A lower bound on the ²P° energy of Ba⁴⁹⁺ from three moments of the distance between electrons

In Ba⁴⁹⁺, N = 7 electrons move around a fixed nucleus of charge Z = 56. In atomic units their nonrelativistic Hamiltonian is H = Σ h_i + Σ 1/r_ij, with h = −½∇² − Z/r and the second sum over the 21 pairs. We bound E, the lowest energy with total spin S = 1/2, orbital angular momentum L = 1 and odd parity, in the continuum and not just in a basis set. H conserves those and the z components of S and L, so we fix them all. States and levels of H always mean those of this sector. Working is shown rounded, but the final bounds have been verified in interval arithmetic from the exact integrals. Bounds on E are rounded outwards, and the windows between them come from the printed numbers. Some other working uses unrounded values, so its last digits may not match, and a number printed as zero may only be small.

Shells and pairs
The levels of h are −Z²/2n², which is −1568 for the K shell (1s) and −392 for the L shell (2s and 2p). Call everything orthogonal to them external, or X. There h ≥ −Z²/18 = −174.2. The lowest occupation of the shells is K²L⁵, with a one-electron energy of −(13/8)Z² = −5096. It has two ²P° terms, from the configurations A = 1s² 2s² 2p³ and B = 1s² 2p⁵.

The mean of any function of r₁₂ in a pair state is a combination of the direct and exchange radial integrals F^k and G^k of its k-th Legendre component. For Z = 1 these are:
integral | r₁₂ | 1/r₁₂ | 1/r₁₂²
F⁰(1s,1s) | 35/16 | 5/8 | 2/3
F⁰(1s,2s) | 1007/162 | 17/81 | 0.09007
G⁰(1s,2s) | −896/19683 | 16/729 | 512/10935
F⁰(1s,2p) | 2549/486 | 59/243 | 0.08833
G¹(1s,2p) | −896/2187 | 112/2187 | 256/3645
F⁰(2s,2s) | 2167/256 | 77/512 | 4/105
F⁰(2s,2p) | 2001/256 | 83/512 | 17/420
G¹(2s,2p) | −837/256 | 45/512 | 3/56
F⁰(2p,2p) | 1815/256 | 93/512 | 11/210
F²(2p,2p) | −165/256 | 45/512 | 2/21

They scale as 1/Z, Z and Z². Here are the pair states at Z = 56, with the mean number of pairs that the ²P° terms have in each.
pair | number in A | number in B | integrals | ⟨r₁₂⟩ | ⟨1/r₁₂⟩ | ⟨1/r₁₂²⟩
1s² ¹S | 1 | 1 | F⁰ | 0.03906 | 35.00 | 2091
1s2s ¹S | 1 | 0 | F⁰ + G⁰ | 0.1102 | 12.98 | 429.3
1s2s ³S | 3 | 0 | F⁰ − G⁰ | 0.1118 | 10.52 | 135.6
1s2p ¹P° | 3/2 | 5/2 | F⁰ + (1/3)G¹ | 0.09122 | 14.55 | 350.4
1s2p ³P° | 9/2 | 15/2 | F⁰ − (1/3)G¹ | 0.09610 | 12.64 | 203.6
2s² ¹S | 1 | 0 | F⁰ | 0.1512 | 8.422 | 119.5
2s2p ¹P° | 3/2 | 0 | F⁰ + (1/3)G¹ | 0.1201 | 10.72 | 182.9
2s2p ³P° | 9/2 | 0 | F⁰ − (1/3)G¹ | 0.1590 | 7.438 | 70.93
2p² ¹S | 2/3 | 2/3 | F⁰ + (2/5)F² | 0.1220 | 12.14 | 283.7
2p² ³P | 3/2 | 6 | F⁰ − (1/5)F² | 0.1289 | 9.188 | 104.5
2p² ¹D | 5/6 | 10/3 | F⁰ + (1/25)F² | 0.1261 | 10.37 | 176.2
The pairs 2s² ¹S and 2p² ¹S have the same symmetry. The element between them, −G¹(2s,2p)/√3, is 0.03371 for r₁₂, −2.842 for 1/r₁₂ and −96.99 for 1/r₁₂². That is all that connects A and B, with a factor √6/3.

The upper bound
Summed over the pairs, the repulsion is 35.00 + 12.98 + 3·10.52 + (3/2)·14.55 + (9/2)·12.64 + 8.422 + (3/2)·10.72 + (9/2)·7.438 + (2/3)·12.14 + (3/2)·9.188 + (5/6)·10.37 = 246.8 in A, likewise 264.0 in B, and −2.3 between them. The lower eigenvalue of that matrix is 246.4, so the hydrogenic state has the energy −4849.6. With Z − q in place of Z in its orbitals, it has −(13/8)(Z² − q²) + 4.401(Z − q). That is least at q = 1.35, and gives E ≤ −4852.5. Hydrogenic orbitals with the separate charges 55.6 for 1s, 54.2 for 2s and 53.1 for 2p, made orthogonal in order of n, give E ≤ −4853.9 from A alone.

A first lower bound
Bazley's inequality says that 1/r₁₂ ≥ Π(Π r₁₂ Π)⁻¹Π for any projector Π on pair states. For each pair we may choose Π according to where the other electrons are, since that commutes with everything that acts on the pair. Take Π to project on the KK, KL or LL pair states, whichever makes the number of K electrons 2. The resulting Hamiltonian conserves the occupation of the shells. With two K electrons, each pair within the K and L shells keeps a repulsion of 1/⟨r₁₂⟩. The exception is 2s² ¹S with 2p² ¹S, whose 2 × 2 matrix has to be inverted. That gives them 7.050 and 8.735, with −1.948 between them. All other pairs keep nothing.

In K²L⁵ the repulsion kept is 25.60 + 9.075 + 3·8.943 + (3/2)·10.96 + (9/2)·10.41 + 7.050 + (3/2)·8.325 + (9/2)·6.288 + (2/3)·8.735 + (3/2)·7.758 + (5/6)·7.927 = 196.7 in A, likewise 209.8 in B, and −1.6 between them. The lower eigenvalue of that matrix is 196.5, which gives an energy of −4899.5. In K²L⁴X, the K and L electrons must have spin 0 or 1. Of such terms, 1s² 2s² 2p² with 1s² 2p⁴ ³P keeps the least repulsion, 25.60 + 9.075 + 3·8.943 + 10.96 + 3·10.41 + 7.050 + 8.325 + 3·6.288 + 7.758 = 145.7 in 1s² 2s² 2p², likewise 157.1 in 1s² 2p⁴, and −1.1 between them. The lower eigenvalue of that matrix is 145.6. In the same way, each other occupation that occurs in the sector has a floor under its energy.
occupation | one-electron energy ≥ | lowest term | repulsion kept | floor
K²L⁴X | −4878.2 | 1s² 2s² 2p² with 1s² 2p⁴ ³P | 145.6 | −4732.6
K²L³X² | −4660.4 | 1s² 2s² 2p with 1s² 2p³ ²P° | 103.0 | −4557.5
KL⁶ | −3920.0 | – | 0 | −3920.0
KL⁵X | −3702.2 | – | 0 | −3702.2
KL⁴X² | −3484.4 | – | 0 | −3484.4
L⁷ | −2744.0 | – | 0 | −2744.0
L⁶X | −2526.2 | – | 0 | −2526.2
L⁵X² | −2308.4 | – | 0 | −2308.4
Of the remaining occupations that symmetry doesn't rule out, K²L²X³ has the lowest floor, −4374.6.
Every floor is higher, so E ≥ −4899.6.

Spending the spare energy
The other occupations have energy to spare, and we can trade it for more repulsion in the lowest one. Write V = 1/r₁₂, W = Π(Π r₁₂ Π)⁻¹Π and Q = 1 − Π. Bazley's inequality loses Δ = ΠVΠ − W. For any operator Y, expanding (1 − r₁₂Y)†V(1 − r₁₂Y) ≥ 0 gives V ≥ Y + Y† − Y†r₁₂Y. With Y = (1 − τ)W + τVΠ, that is V ≥ ΠVΠ − (1 − τ)²Δ + τ(QVΠ + ΠVQ). The last term takes the pair out of Π, and we remove it by completing a square with any κ > 0:
V ≥ ΠVΠ − (1 − τ)²Δ − τ²σ²/κ − κQ, where σ² = ΠV²Π − (ΠVΠ)².
The best τ is Δκ/(Δκ + σ²), which recovers τΔ. In return, a pair that is outside Π now attracts with strength κ. We use this only where the other electrons' shells are those of K²L⁵ less a pair in Π, with its own κ and τ for KK, KL and LL pairs, and keep Bazley's inequality elsewhere.

For example, 1s2p ³P° has Δ = 12.64 − 1/0.09610 = 2.23 and σ² = 203.6 − 12.64² = 43.8. For small κ a class of pairs recovers about κΔ²/σ². Summed over the pairs:
pairs | Δ | σ² | Δ²/σ² in A
KK | 9.40 | 866 | 0.10
KL | 24.1 in A, 25.7 in B | 740 in A, 675 in B | 0.78
LL | 16.6 in A, 19.0 in B, −0.730 between | 386 in A, 435 in B, −31.5 between | 0.71

Each other occupation pays for every pair whose removal leaves the same shells as removing a pair from K²L⁵. Its spare energy, the height of its floor above −4899.5, has to cover both that payment and the gain in the bound.
occupation | spare energy | payment
K²L⁴X | 166.9 | 2κ_KL + 4κ_LL
K²L³X² | 342.1 | κ_LL
KL⁶ | 979.5 | 6κ_KK + 15κ_KL
KL⁵X | 1197 | κ_KK + 5κ_KL
KL⁴X² | 1415 | κ_KL
L⁷ | 2156 | 21κ_KK
L⁶X | 2373 | 6κ_KK
L⁵X² | 2591 | κ_KK

The occupation with the least to spare for each payment is K²L⁴X. A unit of its spare energy buys at first 0.78/2 = 0.39 from KL pairs or 0.71/4 = 0.18 from LL pairs. It pays nothing for KK pairs, so only the other occupations limit κ_KK. We optimize the prices in several forms, to two digits, and note which occupation has the least left over.
form | κ_KK | κ_KL | κ_LL | least left over | gain
all equal | 24 | 24 | 24 | K²L⁴X | 20.9
only KK pairs | 100 | 0 | 0 | L⁷ | 4.9
only KK and KL pairs | 42 | 47 | 0 | KL⁶ | 17.5
only KK and LL pairs | 100 | 0 | 37 | K²L⁴X | 15.0
all free | 76 | 33 | 19 | K²L⁴X | 24.2

The proof
KK pairs: σ²/κ is 866/76 = 11.4, so take τ = 0.45 ≈ 9.40/(9.40 + 11.4). The loss is 0.55²·9.40 + 0.45²·11.4 = 5.15.
KL pairs: σ²/κ is 740/33 = 22.4, so take τ = 0.52 ≈ 24.1/(24.1 + 22.4). The loss is 0.48²·24.1 + 0.52²·22.4 = 11.6 in A, 11.5 in B.
LL pairs: σ²/κ is 386/19 = 20.3, so take τ = 0.45 ≈ 16.6/(16.6 + 20.3). The loss is 0.55²·16.6 + 0.45²·20.3 = 9.13 in A, 10.4 in B, −0.556 between.
So K²L⁵ keeps a repulsion of 220.9 in A, 237.0 in B and −1.8 between them, with the lower eigenvalue 220.7, for an energy of −4875.3. After paying, the lowest other floors are −4732.6 − 2·33 − 4·19 = −4874.6 for K²L⁴X, −3920.0 − 6·76 − 15·33 = −4871.0 for KL⁶ and −4557.5 − 19 = −4576.5 for K²L³X².

Result
−4875.4 ≤ E ≤ −4853.9. The window of 21.5 is 8.7% of the hydrogenic state's repulsion, where Bazley's inequality alone left 45.7.